Weighted cluster bounds for the Kondo–Heisenberg model on the two-leg ladder at n = 2/3

Spin-½ electrons move on an infinite one-dimensional lattice with sites A and B in each cell. Each site i also has a localized spin ½, labelled i′. Each cell's bonds, with the far end's cell offset in brackets, are of two types:
  α (legs): A–A(1), B–B(1), with t = 1, J′ = 0.2
  β (rungs): A–B, with t = 0.5, J′ = 0.05
Each site has three bonds.

  H = Σ_bonds [−t T_ij + J′ S_i′·S_j′] + Σ_sites J_K S_i·S_i′,

with T_ij = Σ_σ (c†_iσ c_jσ + h.c.), n_i = n_i↑ + n_i↓ and S_i the spin at i. Here J_K = 1. There are n = 2/3 electrons per site, or 4/3 per cell, and e is the ground-state energy per site. How well do clusters of 2 to 5 sites bound e from below?

Bounds are rounded outwards (lower ones down, upper ones up), and levels are rounded down unless marked “about”. Unless stated otherwise, gaps and percentages come from the printed numbers.

Single bonds. Sharing each site's terms equally among its bonds writes H − μ Σ n_i, with μ = −2, as a sum of two-site operators h.
  α, 2 per cell: h = −T_12 + 0.2 S_1′·S_2′ + (1/3)(S_1·S_1′ + S_2·S_2′) + (2/3)(n_1 + n_2). With N = 0 to 4 electrons the lowest levels are −0.15, 8/15 − (1/30)√949 ≥ −0.4936, −0.8389, 28/15 − (1/30)√949 ≥ 0.8398 and 151/60.
  β, 1 per cell: h = −0.5 T_12 + 0.05 S_1′·S_2′ + (1/3)(S_1·S_1′ + S_2·S_2′) + (2/3)(n_1 + n_2). The levels are −0.0375, −0.0059, 0.2404, 1.3274 and 631/240.
A cell has ⟨Σ n_i⟩ = 4/3, so e ≥ [2 × (−0.8389) − 0.0375 − 2 × 4/3]/2 ≥ −2.1910.

Upper bounds come from trial states. Uncorrelated sites, filled at random so as to minimize just the on-site terms, have energy −0.5. A Fermi sea among frozen local spins (hardly any net spin) gives e ≤ −1.2182. Matrix-product states of bond dimension 16, 40 and 100 give e ≤ −1.1520, −1.2219 and −1.2632. A gap is the distance from a lower bound to −1.2632, relative to the energy −0.5 + 1.2632 = 0.7632 gained over the uncorrelated sites.

Anderson's clusters. Averaging a ground state over the lattice's symmetries keeps its energy and gives equivalent terms equal means. All sites are equivalent. So if a cluster operator h has the same total coefficient, for each type of term, as one cell of H − μ Σ n_i, then 2e − (4/3)μ = ⟨h⟩, which is at least the lowest level λ of h over all sectors of particle number and Sᶻ. Each bound has its own best μ, and a cluster's means refer to a mixture of the lowest states of h with the right density. The table gives the lower bound on e when each total is shared equally, and when the shares are optimized. Sites are named by position, so B1 is site B of cell 1.
row | sites | shape | bonds | largest sector | equal weights | optimized | gap | seconds
(a) | A0 B0 A1 | path | 1α 1β | 56 | −2.2348 | −1.8459 | 76% | 0.1
(b) | A0 B0 A1 B1 | 4-ring | 2α 2β | 346 | −1.6844 | −1.6844 | 55% | 0.2
(c) | A0 A1 B1 A2 | star | 2α 1β | 346 | −1.7354 | −1.5741 | 41% | 0.4
(d) | A0 B0 A1 B1 A2 | 4-ring, one dangling site | 3α 2β | 2252 | −1.6113 | −1.5312 | 35% | 4
Optimized, (c) with 4 sites beats every equal-weight row. At equal size, optimized (c) beats (b) despite having fewer bonds.

Number the sites as listed, from 1. Row (a) has bonds α 13, β 12. Its optimized weights, at μ = −2.04, round to
  h = −2 T_13 − 0.5 T_12 + 1.02 S_1·S_1′ + 0.21 S_2·S_2′ + 0.77 S_3·S_3′ + 0.4 S_1′·S_3′ + 0.05 S_1′·S_2′ + 2.21 n_1 + 0.17 n_2 + 1.7 n_3.
With 0, 1, 2, … electrons the lowest levels are about −0.30, −0.69, −0.972, −0.72, −0.24, 3.67, 7.86. The proved minimum gives e ≥ [−0.9717 − 2.04 × 4/3]/2 ≥ −1.8459.

Row (c) has bonds α 12 24, β 23. In its certificate, at μ = −0.76, h is the sum over rows of the coefficient times the average of the operators.
operators | equal share | mean at equal shares (uncertified) | optimized coefficient, rounded
S_i·S_i′, total 2:
  S_1·S_1′, S_4·S_4′ | 1/2 | −0.05 | 0.46
  S_2·S_2′ | 1/4 | −0.06 | 1.54
  S_3·S_3′ | 1/4 | −0.46 | 0
n_i, total 1.52:
  n_1, n_4 | 1/2 | 0.49 | 0.25
  n_2 | 1/4 | 0.99 | 1.27
  n_3 | 1/4 | 0.70 | 0
The terms that leave no choice add −2(T_12 + T_24)/2 − 0.5 T_23 + 0.4(S_1′·S_2′ + S_2′·S_4′)/2 + 0.05 S_2′·S_3′.
The levels are about −0.21, −1.41, −2.134, −2.136, −2.123, −2.101, −1.85, −0.14, 2.83. The proved minimum gives e ≥ [−2.1356 − 0.76 × 4/3]/2 ≥ −1.5745. A separate certificate, not shown, has less rounded coefficients, and its own minimum over all particle numbers gives −1.5741. Equal weights let ⟨n_2⟩ exceed ⟨n_1⟩ by 0.50, and the optimum brings both to about 0.67.

Reweighting (c) gains 0.1613, or 34% of its gap at equal weights. By the unrounded bounds of separate runs, reweighting only n_i gives 53% of that gain and only S_i·S_i′ gives 34%.

The gap 0.3109 of (c) splits among the terms of H by the difference of their uncertified means:
term | coefficient per site | mean in the bound | in the best trial state | part of the gap
T_ij on α bonds | −1 | 1.191 | 0.942 | 0.249
T_ij on β bonds | −0.25 | 0.672 | 0.404 | 0.067
S_i·S_i′ | 1 | −0.118 | −0.160 | −0.042
S_i′·S_j′ on α bonds | 0.2 | −0.468 | −0.299 | 0.034
S_i′·S_j′ on β bonds | 0.025 | −0.134 | −0.016 | 0.003

Result: −1.5312 ≤ e ≤ −1.2632, a gap of 35%. The lower bound comes from row (d), by a separate certificate that is not shown. The best mean-field energy found, −1.2182, is too high by 0.0450 to 0.3130.